Critical couplings of the well erfc(r) in two dimensions, from Birman–Schwinger traces

In the continuum in two dimensions, H = −∇² − g v(r) (ħ = 1, mass ½), with v(r) = erfc(r). Bound states with |m| = 1 appear at couplings g₁ < g₂ < …. Bound the first two from the sums Tₙ = Σⱼ gⱼ⁻ⁿ, then repeat for |m| = 2 and for |m| = 3.

Bounds are rounded outwards (lower ones down, upper ones up). Percentages come from the printed numbers.

At zero energy the radial function is r f, with f″ + 3f′/r = −g v f and f(0) = 1. It decays when the Jost function D(g) = f(∞) vanishes. Expanding f = Σ(−g)ⁿfₙ gives f₀ = 1 and fₙ₊₁(r) = ∫₀^r s v(s) [1 − (s/r)²] fₙ(s) ds/2, and these nested integrals were enclosed with piecewise Taylor polynomials in 0.2 s. With D = Σ(−g)ⁿdₙ:

d₁ = ∫ r v dr/2 ≈ 0.1250000
d₂ ≈ 0.004983507, d₃ ≈ 0.00009690522, d₄ ≈ 1.112614×10⁻⁶, d₅ ≈ 8.420965×10⁻⁹, d₆ ≈ 4.514644×10⁻¹¹

Decimals are shown rounded, and later steps use unrounded values. D is the determinant Π(1 − g/gⱼ) of a positive kernel, so T₁ = d₁, T₂ = d₁T₁ − 2d₂, and so on by Newton's identities:

T₂ ≈ 0.015625000 − 0.0099670144 ≈ 0.0056579856
T₃ ≈ 0.000707248195 − 0.000622938402 + 0.000290715658 ≈ 0.00037502545
T₄ ≈ 0.0000468781814 − 0.0000281966119 + 0.0000121131524 − 4.4504557×10⁻⁶ ≈ 0.000026344266
T₅ ≈ 1.8754077×10⁻⁶, T₆ ≈ 1.3396763×10⁻⁷

Positivity means Tₙ^(−1/n) < g₁ < Tₙ₋₁/Tₙ. By Bonferroni's inequalities, the first zero of D cut off at order n is a lower bound for odd n and an upper one for even n. A validated node count gives 13.980925 < g₁ < 13.980926, and brackets give each printed bound's relative error, from the middle of that interval.

n | Tₙ^(−1/n) | Tₙ₋₁/Tₙ | zero at order n
1 | 7.9 (43%) | none | 7.9 (43%)
2 | 13.29 (4.9%) | 22.1 (58%) | none
3 | 13.86 (0.86%) | 15.1 (8.0%) | 13.09 (6.4%)
4 | 13.958 (0.16%) | 14.24 (1.9%) | 14.13 (1.1%)
5 | 13.9759 (0.036%) | 14.048 (0.48%) | 13.9709 (0.072%)
6 | 13.9797 (0.0088%) | 13.999 (0.13%) | 13.98150 (0.0041%)

Four traces also define a 2×2 Ritz problem, (T₁ − gT₂)(T₃ − gT₄) = (T₂ − gT₃)², or g² − 139.2332g + 1767.292 = 0. Its roots G₁ ≈ 14.1262 and G₂ ≈ 125.11 give g₁ ≤ 14.13, 1.7 times closer than T₃/T₄, and g₂ ≤ 125.2. Taking G₂⁻⁴ ≈ 4.08×10⁻⁹ out of T₄ raises that trace's bound from 13.95816 to g₁ ≥ 13.95871, which removes 2.4% of its error. Taking G₁⁻² ≈ 0.0050113 out of T₂ gives g₂ ≥ 39.3, which is 21% below the node count's g₂ ≈ 49.773.

For |m| = 2, the kernel is [1 − (s/r)⁴]/4:
d₁ = ∫ r v dr/4 ≈ 0.06250000
d₂ ≈ 0.001544162, d₃ ≈ 0.00002092783, d₄ ≈ 1.802199×10⁻⁷
T₂ ≈ 0.0039062500 − 0.0030883238 ≈ 0.0008179262
T₃ ≈ 0.000051120384 − 0.000096510120 + 0.000062783503 ≈ 0.00001739377
T₄ ≈ 1.08711043×10⁻⁶ − 1.26301042×10⁻⁶ + 1.30798964×10⁻⁶ − 7.2087957×10⁻⁷ ≈ 4.112101×10⁻⁷
Then g² − 339.4986g + 12371.37 = 0, so 39.49 ≤ g₁ ≤ 41.6 and, from T₃, 66.3 ≤ g₂ ≤ 298.

For |m| = 3, the kernel is [1 − (s/r)⁶]/6:
d₁ = ∫ r v dr/6 ≈ 0.04166667
d₂ ≈ 0.0007419224, d₃ ≈ 7.660850×10⁻⁶, d₄ ≈ 5.236636×10⁻⁸
T₂ ≈ 0.0017361111 − 0.0014838447 ≈ 0.0002522664
T₃ ≈ 0.0000105111005 − 0.0000309134313 + 0.0000229825495 ≈ 2.580219×10⁻⁶
T₄ ≈ 1.075091104×10⁻⁷ − 1.871620884×10⁻⁷ + 3.192020758×10⁻⁷ − 2.094654233×10⁻⁷ ≈ 3.008367×10⁻⁸
Then g² − 646.8461g + 47093.25 = 0, so 75.9 ≤ g₁ ≤ 83.7 and, from T₃, 104 ≤ g₂ ≤ 564.

In these two cases node counts give g₁ ≈ 39.889 and 77.776, and g₂ ≈ 91.034 and 144.20, so g₂/g₁ goes from 3.56 to 2.28 and 1.85. Bargmann's 1/T₁ now falls short of g₁ by 60% and 69%, and T₂^(−1/2) by 12% and 19%. These intervals don't order the second |m| = 1 level and the first |m| = 3 level, which the node count puts at g ≈ 49.773 and 77.776.

Where the rounded working above lands on a short decimal, the bound is taken one unit further out, to allow for the digits not shown.